Ising model on the square-kagome lattice, with J₁, J₂, J₅, J₆ and h

The infinite square-kagome lattice has sites (−1,−1), (1,−1), (−1,1), (1,1) of type A and (3,0), (0,3) of type B, repeated with periods (6,0) and (0,6), with metric R² = x² + y². Each site has a spin σ = ±1, and H = Σ J σᵢσⱼ − Σ h σᵢ, counting each pair once, with couplings labelled by symmetry class.

class | R² | example | pairs per site
1 | 4 | (−1,1) to (1,1), A–A | 2/3
2 | 5 | (1,1) to (3,0), A–B | 4/3
5 | 17 | (1,1) to (−3,0), A–B | 4/3
6 | 18 | (3,0) to (0,3), B–B | 2/3

Bound the ground-state energy per site, E₀, for (J₁, J₂, J₅, J₆, h) = (3, −3, 1, 1, 2), (8, 6, −5, 2, 4), (5, −1, −1, 1, 1), (3, −1, 1, −1, 1), (−3, 1, 1, 1, 1) and (3, 1, −2, 3, 7).

With spatial averages M = ⟨σ⟩ and C = ⟨σᵢσⱼ⟩, the energy per site is E = (2/3)J₁C₁ + (4/3)J₂C₂ + (4/3)J₅C₅ + (2/3)J₆C₆ − (2/3)hM_A − (1/3)hM_B. An inequality that holds in every state of a small cluster can be averaged over all the cluster's symmetry images. That makes it a linear constraint on these moments in any configuration, periodic or not. Below, a, b, c, … are the values on a cluster's sites, in order, and brackets give the classes of their pairs. Each step adds a constraint that the last optimum violates, and minimizes E again. The steps were picked from a wider search, with the final certificate known.

For (3, −3, 1, 1, 2), E = −(4/3)M_A − (2/3)M_B + 2C₁ − 4C₂ + (4/3)C₅ + (2/3)C₆. Term by term, E ≥ −10 at the moments (M_A, M_B, C₁, C₂, C₅, C₆) = (1, 1, −1, 1, −1, −1).
On the pair a (−1,1), b (1,1) [types AA; in class 1], L₁ = ⟨(1−a)(1−b)⟩ = 1 − 2M_A + C₁ ≥ 0. It was −2 at the last optimum; now linear programming gives E ≥ −26/3 at (0, 1, −1, 1, −1, −1).
On (−3,0), (1,1) [types BA; in class 5], L₂ = ⟨(1−a)(1−b)⟩ = 1 − M_A − M_B + C₅ ≥ 0. It was −1; now E ≥ −8 at (0, 0, −1, 1, −1, −1).
On the triangle a (1,−1), b (3,0), c (1,1) [types ABA; ac in class 1; ab, bc in 2], ⟨(a−b+c)²⟩ = 3 + 2C₁ − 4C₂ ≥ 1, as the sum is odd, so L₃ = 1 + C₁ − 2C₂ ≥ 0. It was −2; now E ≥ −14/3 at (1, −1, 1, 1, −1, −1).
On (3,0), (1,1), (0,3) [types BAB; ab, bc in 2; ac in 6], (a−b+c)² ≥ 1 gives L₄ = 1 − 2C₂ + C₆ ≥ 0. It was −2; now E ≥ −4 at (0, 0, −1, 0, −1, −1).
On (0,−3), (−3,0), (1,1) [types BBA; ac, bc in 5; ab in 6], (a+b+c)² ≥ 1 gives L₅ = 1 + 2C₅ + C₆ ≥ 0. It was −2; now E ≥ −10/3 at (1, −1, 1, 1, −1, 1).
The certificate is E + 10/3 = (1/3)L₁ + (2/3)L₂ + (5/3)L₃ + (1/3)L₄ + (1/3)L₅, in which no term is negative. From above, a search of periodic cells suggests σ = −1 only where x + y ≡ 2, 3, 4 mod 12 (12-site cell). Per cell 4 of 8, 4 of 16, 12 of 16 and 4 of 8 pairs are antiparallel, and the moments are (1/2, 0, 0, 1/2, −1/2, 0), so E₀ = −10/3.
Relative to the ordering energy (a uniformly random configuration’s energy minus this one’s), 10/3, the gap went 200%, 160%, 140%, 40%, 20%, 0, and dropping one constraint reopens it to 20% (L₁), 40% (L₂), 100% (L₃), 20% (L₄) or 20% (L₅). The simpler choice of σ = −1 only where 2x + y ≡ 3 mod 6 (6-site cell) has moments (0, 0, −1, 0, 0, −1), so the certificate's nonzero term is L₂ = 1, and it lies (2/3)·1 = 2/3 above the lower bound.

For (8, 6, −5, 2, 4), E = −(8/3)M_A − (4/3)M_B + (16/3)C₁ + 8C₂ − (20/3)C₅ + (4/3)C₆. With L₁ to L₅, E ≥ −68/3 at (0, 1, −1, −1, 1, −1).
On (3,0), (1,1) [types BA; in class 2], L₆ = ⟨(1−a)(1−b)⟩ = 1 − M_A − M_B + C₂ ≥ 0. It was −1; now E ≥ −64/3 at (0, 0, −1, −1, 1, −1).
On (1,−1), (−3,0), (1,1) [types ABA; ac in 1; ab, bc in 5], (a−b+c)² ≥ 1 gives L₇ = 1 + C₁ − 2C₅ ≥ 0. It was −2; now E ≥ −44/3 at (0, 0, −1, −1, 0, −1).
On the sites of L₄, (a+b+c)² ≥ 1 gives L₈ = 1 + 2C₂ + C₆ ≥ 0. It was −2; now E ≥ −12 at (0, 0, −1, −1, 0, 1).
On the sites of L₃, (a+b+c)² ≥ 1 gives L₉ = 1 + C₁ + 2C₂ ≥ 0. It was −2; now E ≥ −28/3 at (1, −1, 1, −1, 1, 1).
On the sites of L₂, L₁₀ = ⟨(1+a)(1−b)⟩ = 1 − M_A + M_B − C₅ ≥ 0. It was −2; now E ≥ −26/3 at (1/2, 0, 0, −1/2, 1/2, 0).
The certificate is E + 26/3 = (1/3)L₁ + (5/3)L₆ + (19/6)L₇ + (4/3)L₈ + (11/6)L₉ + (1/3)L₁₀. Take σ = −1 only where x − y ≡ 2, 4, 9 mod 12 (12-site cell). Per cell 4 of 8, 12 of 16, 4 of 16 and 4 of 8 pairs are antiparallel, which matches the optimum, so E₀ = −26/3.
Relative to the ordering energy, 26/3, the gap went 162%, 146%, 69%, 38%, 7.7%, 0, and dropping one constraint reopens it to 7.7% (L₁), 38% (L₆), 69% (L₇), 23% (L₈), 38% (L₉) or 7.7% (L₁₀). For general couplings the multipliers are (2J₁ − 2J₂ + 2J₅ + 2J₆ + h)/6 on L₁, (J₂ + h − J₁ − J₅ − J₆)/3 on L₆, (J₁ − J₂ − 3J₅ + J₆)/6 on L₇, 2J₆/3 on L₈, (J₁ + 3J₂ + J₅ − 3J₆ − h)/6 on L₉ and (J₂ − J₁ − J₅ − J₆)/3 on L₁₀. Varying h alone, the proof holds for 2 ≤ h ≤ 15.

For (5, −1, −1, 1, 1), E = −(2/3)M_A − (1/3)M_B + (10/3)C₁ − (4/3)C₂ − (4/3)C₅ + (2/3)C₆. With L₁ to L₁₀, E ≥ −13/3 at (0, 1, −1, 0, 0, −1).
On (3,0), (0,3) [types BB; in class 6], L₁₁ = ⟨(1−a)(1−b)⟩ = 1 − 2M_B + C₆ ≥ 0. It was −2; now E ≥ −4 at (0, 0, −1, 0, 0, −1).
The certificate is E + 4 = (1/3)L₁ + (2/3)L₃ + (2/3)L₇ + (1/6)L₁₁ + (5/3)(1 + C₁) + (1/2)(1 + C₆). Take σ = −1 only where 2x + y ≡ 3 mod 6 (6-site cell). Per cell 4 of 4, 4 of 8, 4 of 8 and 4 of 4 pairs are antiparallel, which matches the optimum, so E₀ = −4.
Relative to the ordering energy, 4, the gap went 8.3%, 0, and dropping one constraint reopens it to 17% (L₁), 8.3% (L₃), 33% (L₇) or 8.3% (L₁₁). For general couplings the multipliers are h/3 on L₁, −2J₂/3 on L₃, −2J₅/3 on L₇, h/6 on L₁₁, (2J₁ + 2J₂ + 2J₅ − h)/3 on (1 + C₁) and (4J₆ − h)/6 on (1 + C₆). Varying h alone, the proof holds for 0 ≤ h ≤ 4. Above 4 the structure is beaten by σ = −1 only where x + y ≡ 1, 2 mod 3 (6-site cell), with moments (0, 1, −1, 0, 0, 1).

For (3, −1, 1, −1, 1), E = −(2/3)M_A − (1/3)M_B + 2C₁ − (4/3)C₂ + (4/3)C₅ − (2/3)C₆. With L₁ to L₁₁, E ≥ −4 at (0, 0, −1, 0, −1, 1).
On the sites of L₇, (a+b+c)² ≥ 1 gives L₁₂ = 1 + C₁ + 2C₅ ≥ 0. It was −2; now E ≥ −3 at (0, 1, −1, 0, 0, 1).
The certificate is E + 3 = (1/3)L₁ + (2/3)L₃ + (2/3)L₁₂ + (1/3)(1 − M_B) + (1/3)(1 + C₁) + (2/3)(1 − C₆). Take σ = −1 only where x + y ≡ 1, 2 mod 3 (6-site cell). Per cell 4 of 4, 4 of 8, 4 of 8 and 0 of 4 pairs are antiparallel, which matches the optimum, so E₀ = −3.
Relative to the ordering energy, 3, the gap went 33%, 0, and dropping one constraint reopens it to 11% (L₁), 44% (L₃) or 33% (L₁₂). As C₅ = (1/2)L₁₂ − (1/2)(1 + C₁), any configuration within ε of E₀ has −(3/2)ε ≤ C₅ ≤ (3/4)ε.

For (−3, 1, 1, 1, 1), E = −(2/3)M_A − (1/3)M_B − 2C₁ + (4/3)C₂ + (4/3)C₅ + (2/3)C₆. With L₁ to L₁₂, E ≥ −13/3 at (1, −1, 1, −1, −1, 1).
The certificate is E + 13/3 = (1/3)L₂ + (1/2)L₅ + (1/6)L₈ + (1/3)(1 − M_A) + 2(1 − C₁) + (1 + C₂). Take σ = +1 on type A and σ = −1 on type B. Per cell 0 of 4, 8 of 8, 8 of 8 and 0 of 4 pairs are antiparallel, which matches the optimum, so E₀ = −13/3.
As M_B = −1 − L₂ + (1/2)L₅ − (1/2)L₈ + (1 − M_A) + (1 + C₂), and M_B ≥ −1 always, any configuration within ε of E₀ has −1 ≤ M_B ≤ −1 + 3ε.

For (3, 1, −2, 3, 7), E = −(14/3)M_A − (7/3)M_B + 2C₁ + (4/3)C₂ − (8/3)C₅ + 2C₆. With L₁ to L₁₂, E ≥ −89/15 at (3/5, 1/5, 1/5, −1/5, 3/5, −3/5).
On the sites of L₅, (a+b−c)² ≥ 1 gives L₁₃ = 1 − 2C₅ + C₆ ≥ 0. It was −4/5; now E ≥ −5 at (1/3, 1/3, −1/3, −1/3, 1/3, −1/3).
On a (3,0), b (−1,1), c (1,1), d (0,3) [types BAAB; bc in 1; ac, bd, cd in 2; ab in 5; ad in 6], ⟨(a+b+c+d−1)²⟩ = 5 − 4M_A − 4M_B + 2C₁ + 6C₂ + 2C₅ + 2C₆ ≥ 1, so L₁₄ = 2 − 2M_A − 2M_B + C₁ + 3C₂ + C₅ + C₆ ≥ 0. It was −2/3; now E ≥ −103/21 at (3/7, 3/7, −1/7, −1/7, 3/7, −1/7).
On a (1,−1), b (−3,0), c (3,0), d (−1,1), e (1,1), f (0,3) [types ABBAAB], add these lines, whose means follow the arrows:
  −a − 2(d + e) → −5M_A
  −b − 2(c + f) → −5M_B
  ae + de → 2C₁
  ac + bd + ce + df + ef → 5C₂
  cd − ab → 0, in class 5
  bf + cf → 2C₆
Over 2⁶ states the least sum is −5, so L₁₅ = 5 − 5M_A − 5M_B + 2C₁ + 5C₂ + 2C₆ ≥ 0. It was −4/7; now E ≥ −29/6 at (1/2, 1/2, 0, 0, 1/2, 0).
The certificate is E + 29/6 = (5/3)L₁ + (17/24)L₆ + (1/12)L₇ + (1/2)L₁₁ + (5/4)L₁₃ + (1/8)L₁₅. Take σ = −1 only at (−3,0), (1,1), (5,1), with periods (6,6), (6,−6) (12-site cell). Per cell 4 of 8, 8 of 16, 4 of 16 and 4 of 8 pairs are antiparallel, which matches the optimum, so E₀ = −29/6.
Relative to the ordering energy, 29/6, the gap went 23%, 3.4%, 1.5%, 0, and dropping one constraint reopens it to 34% (L₁), 12% (L₆), 3.4% (L₇), 10% (L₁₁), 19% (L₁₃) or 1.5% (L₁₅). The simpler choice of σ = −1 only where x ≡ 0 mod 2 (6-site cell) has moments (1, 0, 1, 0, 0, −1), so the certificate's nonzero term is L₇ = 2, and it lies (1/12)·2 = 1/6 above the lower bound.

The searches whose results were kept took 0.5 s.